Charge transfer with three strictly correlated electrons on 6 sites of a square lattice

A finite lattice model has three electrons, at most one per site. The sites are A (0,0), B (1,0), C (4,0), D (5,0), E (6,0), F (7,0):

  A B     C D E F

The Coulomb pair energy 120/r is rounded to w = 120, 60, 40, 30, 24, 20, 17 at squared distances r² = 1, 4, 9, 16, 25, 36, 49. For 0 ≤ x ≤ 0.9 the mean occupations are ρ = A 0.4, B x, C 0.6, D 0.5, E 0.6, F 0.9 − x. A plan is a mixture of configurations (lists of occupied sites) with these means, and V(x) is the least mean repulsion of any plan.

The pair energies are
    B  C   D   E   F
A 120 30  24  20  17
B     40  30  24  20
C        120  60  40
D            120  60
E                120

Lower bounds. For a potential u on the sites, let c be the least of repulsion minus summed u over the 20 configurations. Averaging over a plan gives V(x) ≥ c + Σ u_i ρ_i(x), a line of slope u_B − u_F. Each u below is optimal at the stated x, and a configuration that attains c is in brackets.
1. At x = 0, u = (0, 9, 119, 173, 173, 110) has c = 110 − 292 = −182 (ACE) and Σuρ = 360.7 − 101x, so V ≥ 178.7 − 101x.
2. At x = 0.9, u = (64, 78, 78, 128, 64, 0) has c = 174 − 270 = −96 (ABD) and Σuρ = 174.8 + 78x, so V ≥ 78.8 + 78x.
3. Lines 1 and 2 cross at x ≈ 0.56, where u = (0, 14, 124, 174, 110, 46) has c = 174 − 298 = −124 (ACD) and Σuρ = 268.8 − 32x, so V ≥ 144.8 − 32x.
4. Lines 1 and 3 cross at x ≈ 0.49, where u = (0, 14, 124, 174, 174, 110) has c = 110 − 298 = −188 (ACE) and Σuρ = 364.8 − 96x, so V ≥ 176.8 − 96x.
5. Lines 1 and 4 cross at x = 0.38, where u = (0, 10, 120, 174, 174, 110) has c = 110 − 294 = −184 (ACE) and Σuρ = 362.4 − 100x, so V ≥ 178.4 − 100x.

Upper bounds. At both ends, and wherever the highest line changes, a plan attains it:
x = 0: 0.5 CEF + 0.3 ADF + 0.1 ADE + 0.1 CDF costs 0.5·220 + 0.3·101 + 0.1·164 + 0.1·220 = 178.7.
Lines 1 and 5, x = 0.3: 0.3 ACE + 0.3 BDF + 0.2 CEF + 0.1 ADE + 0.1 CDF costs 0.3·110 + 0.3·110 + 0.2·220 + 0.1·164 + 0.1·220 = 148.4.
Lines 5 and 4, x = 1.6/4 = 0.4: 0.4 ACE + 0.3 BDF + 0.1 BDE + 0.1 CDF + 0.1 CEF costs 0.4·110 + 0.3·110 + 0.1·174 + 0.1·220 + 0.1·220 = 138.4.
Lines 4 and 3, x = 32/64 = 0.5: 0.4 ACE + 0.3 BDF + 0.1 BCE + 0.1 BDE + 0.1 CDF costs 0.4·110 + 0.3·110 + 0.1·124 + 0.1·174 + 0.1·220 = 128.8.
Lines 3 and 2, x = 66/110 = 0.6: 0.3 ACE + 0.3 BDF + 0.2 BCE + 0.1 ACD + 0.1 BDE costs 0.3·110 + 0.3·110 + 0.2·124 + 0.1·174 + 0.1·174 = 125.6.
x = 0.9: 0.5 BCE + 0.3 ABD + 0.1 ACD + 0.1 BDE costs 0.5·124 + 0.3·174 + 0.1·174 + 0.1·174 = 149.
Mixing neighbouring plans attains it in between, so V is exact throughout. Its greatest sag below its end-to-end chord is 33.4, and relative to that the largest gap was 14% with 2 lines, 1.7% with 3 and 0.24% with 4.

At a kink two potentials are optimal, so their difference stops a combination of counts n from fluctuating:
x | slope | in every optimal plan
0.3 | −101 → −100 | n(AF) = 1
0.4 | −100 → −96 | n(BC) = 1
0.5 | −96 → −32 | n(EF) = 1
0.6 | −32 → 78 | n(AB) = 1
For any bias b between −32 and 78, V(x) − bx is least at x = 0.6.